14 spin-polarized electrons on Haldane's sphere at 2l = 37 with V₁ and V₃ repulsion

N = 14 spin-polarized electrons share the 38 orbitals of one Landau level on a sphere, a finite shell with l = 37/2. That is the value 2l = (5/2) N + 2 of the conjugate Read–Rezayi ν = 2/5 state. With n_m the number of pairs of angular momentum 2l − m (m odd), and Haldane's pseudopotentials V_m as coefficients,
H = n₁ + n₃.
Bound the ground-state energy E.

Bounds are rounded outwards (lower ones down, upper ones up), and the certificate's constant down. Gaps come from the printed numbers.

The 19 numbers n_m ≥ 0 sum to 91. Spread evenly over the pair states they give 18.38, the mean energy of all 9.7×10⁹ states. The occupations 11000000000011111111000000000000111100 of the L_z orbitals give E ≤ 12.00. An unrestricted determinant (0.2 s) gives E ≤ 11.40. Gaps to the best upper bound are given as shares of the 6.98 gained below that mean.

Minimizing ⟨H⟩ over mean n_m, under conditions that every state obeys, bounds E from below. The rank-k density multipole has the square G_k = 14 + 2 Σ R_k(m) n_m ≥ 0, where the 6j symbol in R_k(m) = 38(−1)^m{37/2 37/2 37−m; 37/2 37/2 k} makes it a polynomial in x = (37 − m)(38 − m)/721.5 − 1: R₁ = x, R₂ = (1443 x² + 2 x − 481)/960.
The G_k with k ≤ 3 leave the bound at the trivial 0.
With G₁, …, G₄ alone, the minimum 1.66 has n₁ ≈ 1.67, n₅ ≈ 38.74, n₁₇ ≈ 40.31, n₁₉ ≈ 1.61 and n₃₇ ≈ 8.68, where R₄ ≈ −0.048, −0.241, −0.142, −0.326, 1.000 and G₁ = G₂ = G₃ = G₄ = 0. Dually, with rounded multipliers, every V_m ≥ 0.1506 + 0.4602 R₁ + 0.6015 R₂ + 0.4752 R₃ + 0.1833 R₄, and Σ R_k n_m ≥ −7, so E ≥ 91·0.1506 − 7·1.7202 ≥ 1.66.
With G₁, …, G₅ alone, the minimum 2.11 has n₁ ≈ 2.12, n₅ ≈ 37.19, n₁₅ ≈ 17.23, n₁₇ ≈ 21.34, n₂₉ ≈ 9.54 and n₃₁ ≈ 3.59, where R₅ ≈ −0.281, 0.151, −0.349, −0.254, 0.047, −0.286 and G₁ = G₂ = G₃ = G₄ = G₅ = 0. Dually, again with rounded multipliers, every V_m ≥ 0.1691 + 0.4634 R₁ + 0.5951 R₂ + 0.5005 R₃ + 0.2685 R₄ + 0.0709 R₅, so E ≥ 91·0.1691 − 7·1.8984 ≥ 2.09.
With G₁, …, G₈ alone, the minimum 2.15 has n₁ ≈ 2.15, n₅ ≈ 37.01, n₁₅ ≈ 22.55, n₁₇ ≈ 12.97, n₂₃ ≈ 1.50, n₂₅ ≈ 9.48 and n₃₇ ≈ 5.33, where R₈ ≈ −0.428, −0.112, −0.225, −0.265, 0.308, 0.081, 1.000 and G₁ = G₂ = G₃ = G₄ = G₅ = G₈ = 0.
With G₁, …, G₁₀ alone, the minimum 2.30 has n₁ ≈ 2.30, n₅ ≈ 36.09, n₁₁ ≈ 5.47, n₁₃ ≈ 3.02, n₁₇ ≈ 22.31, n₁₉ ≈ 11.84, n₂₉ ≈ 4.37, n₃₁ ≈ 1.05 and n₃₇ ≈ 4.55, where R₁₀ ≈ −0.263, −0.206, −0.256, −0.006, 0.093, −0.224, −0.250, −0.412, 1.000 and G₁ = G₂ = G₃ = G₄ = G₅ = G₈ = G₉ = G₁₀ = 0.
Each row gives the bound, and the multipole that its minimum violates most, both from unrounded n_m.
conditions | E ≥ | gap | worst multipole | time
G_k, k ≤ 3 | 0.00 | 163% | G₄ = −37 | <1 ms
G_k, k ≤ 4 | 1.66 | 140% | G₁₇ = −33 | 1 ms
G_k, k ≤ 5 | 2.11 | 133% | G₈ = −25 | 2 ms
G_k, k ≤ 6 | 2.11 | 133% | G₈ = −25 | 2 ms
G_k, k ≤ 8 | 2.15 | 133% | G₉ = −25 | 3 ms
G_k, k ≤ 10 | 2.30 | 130% | G₁₇ = −23 | 5 ms
G_k, k ≤ 12 | 2.30 | 130% | G₁₈ = −14 | 6 ms
G_k, k ≤ 16 | 2.30 | 130% | G₁₈ = −14 | 8 ms
G_k, k ≤ 20 | 3.00 | 120% | G₃₂ = −1.1 | 30 ms
G_k, k ≤ 28 | 3.00 | 120% | G₃₂ = −1.1 | 50 ms
G_k, k ≤ 37 | 3.01 | 120% | all ≥ 0 | 80 ms

A rounded certificate for the full linear program subtracts
0.245 G₁ + 0.267 G₂ + 0.181 G₃ + 0.062 G₄ + 0.002 G₈ + 0.022 G₁₆ + 0.07 G₁₇ + 0.087 G₁₈ + 0.075 G₁₉ + 0.026 G₂₀ + 0.008 G₃₂
from H, leaving the constant −14.6300 and pair energies ≥ 0.1932. So E ≥ 91·0.1932 − 14.6300 ≥ 2.95. The best trial state's excess of 8.45 over that sits, by unrounded values, in n₃ (32%), G₄ (12%), G₁₈ (10%), G₁₇ (8%), G₁₉ (8%) and G₃ (7%), with the other 23% in smaller terms. The unrounded certificate, which isn't printed, proves the stronger 3.01.

For cubic O, O†O + OO† has no three-body part, so it constrains the n_m too. Its positivity for O = a†a†a† (T1: 51 blocks up to 6×6, 80 ms) gives 3.39 (gap 115%). Adding O = a†a†a (T2: 55 blocks up to 19×19, 0.3 s) gives 6.80 (gap 66%). In all, 6.80 ≤ E ≤ 11.40, with the lower bound from the run with T2, whose own certificate isn't printed.

The mean n_m for m ≤ 19 at each optimum, and the structure factor from all the unrounded n_m (uncertified):
m | x | spread evenly | linear program | + T1, T2 | best trial
1 | 0.85 | 9.45 | 3.02 | 6.19 | 6.93
3 | 0.65 | 8.93 | 0 | 0.61 | 4.47
5 | 0.46 | 8.41 | 29.54 | 17.50 | 9.11
7 | 0.29 | 7.90 | 8.20 | 9.13 | 10.77
9 | 0.13 | 7.38 | 2.75 | 10.72 | 10.06
11 | −0.03 | 6.86 | 0 | 6.91 | 8.52
13 | −0.17 | 6.34 | 0 | 2.56 | 6.25
15 | −0.30 | 5.83 | 8.31 | 3.39 | 4.53
17 | −0.42 | 5.31 | 11.55 | 5.16 | 4.24
19 | −0.53 | 4.79 | 15.30 | 4.88 | 4.37
G_k/14 for k = 1, …, 12, linear program: 0, 0, 0, 0, 0.41, 4.43, 0.14, 0, 0.11, 0.48, 0.63, 2.17.
+ T1, T2: 0.03, 0.09, 0.19, 0.34, 2.30, 0.89, 0.57, 0.38, 0.34, 0.50, 0.71, 1.35.
Best trial: 0.06, 0.15, 0.25, 1.16, 1.37, 0.56, 0.55, 0.61, 0.67, 0.72, 0.79, 0.91.

Adding ⟨H⟩ ≤ 11.4 and extremizing each quantity proves that every ground state has 1.66 ≤ ⟨n₁⟩ ≤ 10.04, ⟨n₃⟩ ≤ 9.74, 0.85 ≤ ⟨G₅⟩ ≤ 36.64 and G₁ ≤ 14.6. As L(L + 1) = 360.75 G₁, its angular momentum is L ≤ 72, out of a possible 168.